The ground-state spin of Mn₆Cr₂ as a pair of butterflies linked at the bodies

Sites 1, 3, 4, 5, 7, 8 are Mn²⁺ (s = 5/2); sites 2, 6 are Cr³⁺ (s = 3/2). H = Σ J Sᵢ·Sⱼ over 12 bonds (model values, cm⁻¹):
J = 8 on 1–2, 2–6, 5–6
J = 6 on 1–5
J = 4 on 2–3, 2–4, 6–7, 6–8
J = 3 on 1–3, 1–4, 5–7, 5–8
Without diagonalizing, which total spin from 0 to 18 has the least energy E(S)? M is the total Sᶻ.

Bounds, including those in the coupled state's steps, are rounded outwards (lower ones down, upper ones up). Differences and the percentage come from the printed bounds.

Lieb–Mattis fails on the loop 1–2–3–1, with its 3 antiferromagnetic bonds. A best collinear state turns 2, 3, 4, 5 down and frustrates 2–3, 2–4, 6–7, 6–8, for an energy −250.5 + 2×60 = −130.5 and |M| = 0.

S(A) sums the spins on the sites A, and a ⊗ b → c gives the sizes of two spins and of their sum. In a coupled state Sᵢ acts as gᵢS(A) (projection theorem), with g = 1 at first. Joining A to B adds the energy K times the product S(A)·S(B), where K = Σ J gᵢgⱼ over the bonds between them:
  Align S(1,8) to 5: g = 1/2.
  Align S(2,7) to 4: g = 3/8 for s = 3/2 and 5/8 for s = 5/2.
  Align S(3,4) to 5: g = 1/2.
  S(2,7) with S₆, 4 ⊗ 3/2 → 5/2: product (8.75 − 20 − 3.75)/2 = −7.5, K = 8×(3/8) + 4×(5/8) = 5.5, energy −41.25; g scales by (20 − 7.5)/8.75 = 10/7 and −3/7.
  S(1,8) with S₅, 5 ⊗ 5/2 → 5/2: product (8.75 − 30 − 8.75)/2 = −15, K = 6×(1/2) + 3×(1/2) = 4.5, energy −67.5; g scales by (30 − 15)/8.75 = 12/7 and −5/7.
  S(1,5,8) with S(3,4), 5/2 ⊗ 5 → 5/2: product (8.75 − 8.75 − 30)/2 = −15, K = 2×3×(1/2)×(6/7) = 18/7, energy −270/7; g scales by (8.75 − 15)/8.75 = −5/7 and 12/7.
  S(1,3,4,5,8) with S(2,6,7), 5/2 ⊗ 5/2 → 0: product (0 − 8.75 − 8.75)/2 = −8.75, K = 8×(−30/49)×(15/28) + 2×4×(15/28)×(6/7) + 8×(−3/7)×(25/49) + 3×(25/49)×(25/28) + 4×(−30/49)×(−3/7) = 2355/1372, energy < −15.019.
So min E ≤ −41.25 − 67.5 − 270/7 − 15.019 < −162.34, with S = 0. A matrix-product state certifies E(0) ≤ −183.47. Any sector with a lower bound above that is out.

Split H − 20.5M into solvable pieces, whose minima add up to a lower bound. M′ is a piece's own M:
  5.5 S₁·S₅ − 5.5M′ is least at 5/2 ⊗ 5/2 → 0: 5.5×(−8.75) − 5.5×0 = −48.125
  4.5 S₂·S₆ is least at 3/2 ⊗ 3/2 → 0: 4.5×(−3.75) = −16.875
  1.5 S₂·S(1,6) is least at 3/2 ⊗ 4 → 5/2: 1.5×(−7.5) = −11.25; likewise S₆·S(2,5)
  S₂·S(3,4) − 5.5M′ is least at 3/2 ⊗ 5 → 9/2: −4.5 − 5.5×(9/2) = −29.25; likewise S₆·S(7,8)
  1.5 S(1,2,3)² − 7.5M′ is least at spin 3/2: 1.5×3.75 − 7.5×(3/2) = −5.625; likewise S(1,2,4)², S(5,6,7)² and S(5,6,8)²
  0.5 S(1,6)·S(2,5) is least at 4 ⊗ 4 → 0: 0.5×(−20) = −10
Bonds in several pieces get their full J: 2×3 + 1.5 + 0.5 = 8 on 1–2; 5.5 + 0.5 = 6 on 1–5; 3 + 1 = 4 on 2–3; 4.5 + 2×1.5 + 0.5 = 8 on 2–6 (and bonds equivalent by symmetry). The pieces' fields total 2×7.5 + 5.5 = 20.5 on 1, 2, 5, 6; 7.5 + 5.5 = 13 on 3, 4, 7, 8. The field missing on single spins costs at most 4×7.5×(5/2) = 75. Subtract the squares' s(s+1) terms, 127.5. The sum is −48.125 − 16.875 − 2×11.25 − 2×29.25 − 4×5.625 − 10 − 75 − 127.5 = −381, so at M = S, E(S) ≥ −381 + 20.5S. That reaches −183.47 at S ≈ 9.64, and excludes S ≥ 10.

A moment bound minimizes ⟨H⟩ requiring only ⟨O†O⟩ ≥ 0 for spin polynomials O of a given degree (at degree 3, scalars and vectors on connected sites), and that S² acts as S(S+1) in the moments used. Optimality adds two facts about a sector's lowest state: ⟨[H, Sᵢ·Sⱼ×Sₖ]⟩ = 0, and ⟨[O, [H, O]]⟩ ≥ 0 for O = Σ c Sᵢ·Sⱼ. Certified bounds on E(S) (costs are for S = 0), with a dash where one wasn't run:
S | multiplets | degree 1 (10 moments, <0.1 s) ≥ | degree 2 (109, <0.1 s) ≥ | + optimality (109, 0.1 s) ≥ | + degree 3 (462, 1 s) ≥ | trial ≤
0 | 1476 | −227.51 | −187.82 | −186.44 | −183.52 | −183.47
1 | 4240 | −226.96 | −187.41 | −186.08 | −183.09 | −182.88
2 | 6480 | −225.88 | −186.51 | −185.24 | −182.16 | –
3 | 7960 | −224.26 | −185.12 | −183.88 | −180.73 | –
4 | 8584 | −222.09 | −183.19 | – | – | –
5 | 8401 | −219.38 | −180.72 | – | – | –
6 | 7575 | −216.14 | −177.65 | – | – | –
7 | 6340 | −212.35 | −173.79 | – | – | –
8 | 4940 | −208.02 | −168.64 | – | – | –
9 | 3584 | −203.14 | −161.19 | – | – | –
The spins not listed are already excluded.

Degree 1 removes none; degree 2 removes S = 4 to 9; optimality removes none; degree 3 removes S = 1, 2 and 3. E(0) is enclosed to 0.05 cm⁻¹ (0.027% of 183.47). So the ground state has S = 0, as the collinear state suggests. The lowest level of another spin lies between −183.19 + 183.47 = 0.28 and −182.88 + 183.52 = 0.64 cm⁻¹ higher.

Uncertified, symmetrized ⟨Sᵢ·Sⱼ⟩ at S = 0 in the last relaxation (trial state in brackets), for one bond of each symmetry class: −1.83 (−1.83) on 1–2, −4.83 (−4.83) on 1–3, −7.37 (−7.36) on 1–5, −1.81 (−1.81) on 2–3, −2.90 (−2.90) on 2–6.